Free energy of the three-state Potts antiferromagnet on a two-dimensional net with coordination 2, 4 and 5

The infinite net has sites A, B, C and D in each cell (x,y). The bonds are A–B, A–C, A–C(−1,0), A–D, A–D(0,−1), B–C, C–D, C–D(1,−1) and their translates, where a bare letter means cell 0. Each site has one of the colours a, b, c, and δᵢⱼ is 1 for equal colours and 0 otherwise. The Boltzmann weight has a factor (1/6)^δᵢⱼ for each bond. Z sums these weights on a box of N sites with free boundaries. Bound p = lim (ln Z)/N, which is −βf per site.

Bounds are rounded outwards (lower ones down, upper ones up). Gaps and percentages come from the printed numbers.

Label sublattices by x mod 2, and give the states a, b, c independent probabilities (1/82, 39/41, 3/82) on A₀; (39/41, 1/82, 3/82) on A₁; (11/15, 2/15, 2/15) on B₀; (2/15, 11/15, 2/15) on B₁; (1/76, 3/76, 18/19) on C₀; (3/76, 1/76, 18/19) on C₁; (29/31, 1/31, 1/31) on D₀; (1/31, 29/31, 1/31) on D₁. By Gibbs–Bogoliubov, p is at least any state's entropy plus its mean log weight, here 0.3767 + 0.1501 ln(1/6), so p ≥ 0.1077.

Order the sites by y, then x, then letter, and write the weight as a product of one factor W per site, which depends on that site and on a few earlier ones, its shield. Summing over the last site turns its W into a number R(shield), and so on backwards, so each site multiplies Z by between min R and max R. Moving a positive factor from some sites in one W to their translates in another leaves p unchanged, and can make R more even. Each site is numbered 0, and its shield 1, 2, … is the first k of its list, but always includes those before the semicolon, with which it interacts.
A: C(−1,0), D(0,−1); D(1,−1), D(−1,0), D(2,−1), D(−2,0), D(3,−1), D(4,−1)
B: A; D(1,−1), D(2,−1), D(−1,0), D(3,−1), D(−2,0), D(4,−1), D(−3,0)
C: B, A, D(1,−1); D(2,−1), D(−1,0), D(3,−1), D(−2,0), D(4,−1)
D: C, A; D(−1,0), D(2,−1), D(−2,0), D(1,−1), D(3,−1), D(−3,0)
Shield states are listed up to permuting the colours.

With nothing moved, only the sites that interact with site 0 matter.
A: W = (1/6)^(δ₀₁ + δ₀₂), so R(aa) = 1/36 + 2 = 73/36, R(ab) = 2×1/6 + 1 = 4/3.
B: W = (1/6)^δ₀₁, and R = 1/6 + 2 = 13/6 always.
C: W = (1/6)^(δ₀₁ + δ₀₂ + δ₀₃), so R(aaa) = 1/216 + 2 = 433/216, R(aab) = R(aba) = R(abb) = 1/36 + 1/6 + 1 = 43/36, R(abc) = 3×1/6 = 1/2.
D: W = (1/6)^(δ₀₁ + δ₀₂), so R(aa) = 1/36 + 2 = 73/36, R(ab) = 2×1/6 + 1 = 4/3.
Hence 4/3 × 13/6 × 1/2 × 4/3 ≤ e^(4p) ≤ 73/36 × 13/6 × 433/216 × 73/36, and 0.163 ≤ p ≤ 0.721.

At k = 1, move factors from 1,2 of A to 0,3 of C; 1,2 of C to 0,1 of B and 1,2 of D to 0,2 of C.
A: W = (1/6)^(δ₀₁ + δ₀₂) · (2/3)^δ₁₂, so R(aa) = 1/54 + 2×2/3 = 73/54, R(ab) = 2×1/6 + 1 = 4/3.
B: W = (1/6)^δ₀₁ · (5/3)^δ₀₁, and R = 5/18 + 2 = 41/18 always.
C: W = (1/6)^(δ₀₁ + δ₀₂ + δ₀₃) · (3/2)^(δ₀₂ + δ₀₃) · (3/5)^δ₁₂, so R(aaa) = 1/160 + 2×3/5 = 193/160, R(aab) = 1/40 + 3/20 + 3/5 = 31/40, R(aba) = 1/24 + 1/4 + 1 = 31/24, R(abb) = 1/6 + 1/16 + 1 = 59/48, R(abc) = 1/6 + 2×1/4 = 2/3.
D: W = (1/6)^(δ₀₁ + δ₀₂) · (2/3)^δ₁₂, so R(aa) = 1/54 + 2×2/3 = 73/54, R(ab) = 2×1/6 + 1 = 4/3.
Hence 4/3 × 41/18 × 2/3 × 4/3 ≤ e^(4p) ≤ 73/54 × 41/18 × 31/24 × 73/54, and 0.248 ≤ p ≤ 0.421.

At k = 2, move factors from 1,2 of A to 0,3 of C; 1,2 of C to 0,1 of B; 1,3 of C to 0,2 of B; 1,2 of D to 0,2 of C and 2,3 of C to 1,2 of B.
A: W = (1/6)^(δ₀₁ + δ₀₂) · (17/26)^δ₁₂, so R(aa) = 17/936 + 2×17/26 = 1241/936, R(ab) = 2×1/6 + 1 = 4/3.
B: W = (1/6)^δ₀₁ · (29/22)^δ₀₁ · (9/5)^δ₀₂ · (24/19)^δ₁₂, so R(aa) = 0.500 + 2×1.263 = 3.026, R(ab) = 0.220 + 1.800 + 1 = 3.020.
C: W = (1/6)^(δ₀₁ + δ₀₂ + δ₀₃) · (26/17)^(δ₀₂ + δ₀₃) · (22/29)^δ₁₂ · (5/9)^δ₁₃ · (19/24)^δ₂₃, so R(aaa) = 0.00361 + 2×0.33365 ≈ 0.6709, R(aab) = 0.0322 + 0.1934 + 0.7586 = 0.9842, R(aba) = 0.0236 + 0.1416 + 0.5556 = 0.7208, R(abb) = 0.1319 + 0.0514 + 0.7917 = 0.9750, R(abc) = 0.1667 + 2×0.2549 = 0.6765.
D: W = (1/6)^(δ₀₁ + δ₀₂) · (17/26)^δ₁₂, so R(aa) = 17/936 + 2×17/26 = 1241/936, R(ab) = 2×1/6 + 1 = 4/3.
Hence, rounding outwards, 1241/936 × 3.019 × 0.6709 × 1241/936 ≤ e^(4p) ≤ 4/3 × 3.026 × 0.9843 × 4/3, and 0.317 ≤ p ≤ 0.417.

Next, arbitrary moved factors are optimized for each side separately, the lower one by a local search. The upper bound is then the Markov entropy decomposition, which replaces the entropy per site by that of a site given its shield. Gaps are relative to Δ = p + 0.0959, the gain over uniformly random states, which is 0.458 at the midpoint of the best bounds.
k | shield states | p ≥ | p ≤ | gap/Δ | time
1 | 10 | 0.255 | 0.413 | 34% | 0.09 s
2 | 11 | 0.339 | 0.401 | 14% | 0.1 s
3 | 20 | 0.346 | 0.383 | 8.1% | 0.1 s
4 | 56 | 0.353 | 0.370 | 3.7% | 0.1 s
5 | 164 | 0.3577 | 0.3659 | 1.8% | 0.2 s
6 | 488 | 0.3608 | 0.3634 | 0.57% | 0.4 s
7 | 1,460 | 0.36175 | 0.36255 | 0.17% | 3 s
8 | 4,376 | 0.36196 | 0.36236 | 0.087% | 40 s

The Bethe approximation, 0.4478, lies 19% of Δ above the best upper bound. At k = 6, the upper bound is 0.721 with nothing moved, no better with one-site factors, 0.3872 with pairs, 0.3647 with triples, 0.3635 with four-site factors and 0.3634 with all.

The local distribution that attains the k = 8 upper bound has, uncertified, ⟨δᵢⱼ⟩ = 0.115, against 0.075 in the product state. With the weight (1/6)^(δᵢⱼ) changed to w^(δᵢⱼ), w = 10/63 gives p ≤ 0.35134 and w = 7/40 gives p ≤ 0.37376. As p is convex in ln w, with slope 2⟨δᵢⱼ⟩, chords to p ≥ 0.36196 prove 0.108 ≤ ⟨δᵢⱼ⟩ ≤ 0.121, averaged over bonds. For the entropy s = p − 2⟨δᵢⱼ⟩ ln(1/6) that means 0.748 ≤ s ≤ 0.796, out of ln 3 = 1.099.